Dicke model of 5 + 4 qubits with a direct dipole coupling

Qubits with Pauli matrices X, Y, Z form groups of N = 5 and 4, and Σₛ sums over group s. They couple to an untruncated mode through q = a + a† and yₛ = ΣₛXᵢ/√Nₛ. In units of a's quantum,
H = a†a + 0.125Σ₁Zᵢ + 0.5Σ₂Zᵢ + 0.4qy₁ + 0.3qy₂ + 0.1y₂².
Enclose the ground energy E over all spin sectors, and ⟨q²⟩.

Bounds are rounded outwards (lower ones down, upper ones up), and product states' energies are rounded up. Gaps come from the printed numbers.

With |A|² = A†A, a†a = |a − a†|²/4 + q²/4 − 1/2, so the commuting coordinates x = (q, y₁, y₂) have the potential xᵀKx/4, with K = [1, 0.8, 0.6; 0.8, 0, 0; 0.6, 0, 0.4]. The qubits' splittings are Δ = 0.25, 1. If each group were an oscillator (Holstein–Primakoff), the squared frequencies would be the eigenvalues of diag(1, 0.25, 1)(K + diag(0, 0.25, 1)), so z³ − 2.4625z² + 1.03z + 0.159 = 0 and z ≈ −0.119, 0.717, 1.86. A negative root means that ⟨X⟩ = 0 is unstable at large N, so there is no estimate. A product state with ⟨X⟩ = 0.956, 0.476, and each mode in its best Gaussian state, gives E ≤ −3.0754. Ritz's method on 930 permutation-symmetric states about ⟨X⟩ = 0 gives E ≤ −3.1226, a gain of C ≈ 0.0472.

From below, subtract |A|²/4 for one operator A on each mode and each qubit, as if the ground state were a Gaussian in x.
For a: A = (a − a†) + 0.958q + 0.876y₁ + 0.314y₂. Its commutator leaves (0.958 − 1)/2 = −0.021.
For a qubit of group 1: A = −icY + 0.923(X − y₁/√5) + (0.119q + 0.173y₁ − 0.038y₂)/√5. Its own X has the weight 0.923 + (0.173 − 0.923)/5 = 0.773, so c = 0.25/0.773 ≈ 0.32342 makes the commutator supply 0.125Z. In the sum over the group, Σ(X − y/√N)² = N − y² and its cross terms cancel, so the group costs 5(c² + 0.923²)/4 ≤ 1.1957.
For a qubit of group 2: A = −icY + 1.031(X − y₂/√4) + (0.26q − 0.23y₁ + 1.167y₂)/√4. Its own X has the weight 1.031 + (1.167 − 1.031)/4 = 1.065, so c = 1/1.065 ≈ 0.93897, and the cost is 4(c² + 1.031²)/4 ≤ 1.9447.
Let W's rows be the linear forms in x that end each A. What is left of K is
K + diag(0, 0.923², 1.031²) − WᵀW = [0.000475, 0.000005, 0.00029; 0.000005, 0.001724, −0.00008; 0.00029, −0.00008, 0.001032].
That is positive semidefinite, with the nonzero pivots 4.8e-4, 0.0017, 8.5e-4, so E ≥ −0.021 − 1.1957 − 1.9447 = −3.1614.

With more digits, and with parts of W left out:
restriction | lower bound | gap/C | time
no x in the mode's A (adiabatic) | −3.581 | 9.7 | 10 ms
W diagonal | −3.971 | 18 | 10 ms
no q in the qubits' A | −3.196 | 1.6 | 10 ms
no y in the mode's A | −3.535 | 8.7 | 10 ms
no restriction | −3.1587 | 0.76 | 10 ms

Re-optimized squares give H + 0.05q² ≥ −2.9158 and H − 0.05q² ≥ −3.5555. Subtracting E ≤ −3.1226 and dividing shows 4.136 ≤ ⟨q²⟩ ≤ 8.658 in the ground state, where a's vacuum has 1.

With one thing changed, and C taken afresh in each row:
change | product state's ⟨X⟩ | its energy | oscillator estimate | E | gap/C
mode–qubit couplings × 0.25 | 0, 0 | −2.525000 | −2.544110 | [−2.542573, −2.542545] | 0.0016
× 0.5 | 0, 0 | −2.52500 | −2.58731 | [−2.58262, −2.58213] | 0.0086
× 0.75 | 0.809, 0.218 | −2.615 | unstable | [−2.719, −2.702] | 0.20
× 1.5 | 0.994, 0.853 | −5.209 | unstable | [−5.267, −5.231] | 1.6
× 2 | 0.998, 0.955 | −8.8514 | unstable | [−8.8892, −8.8596] | 3.6
each N × 4 | 0.955, 0.451 | −12.537 | unstable | [−12.614, −12.581] | 0.75
each N × 20 | 0.955, 0.445 | −63.005 | unstable | [−63.081, −63.049] | 0.73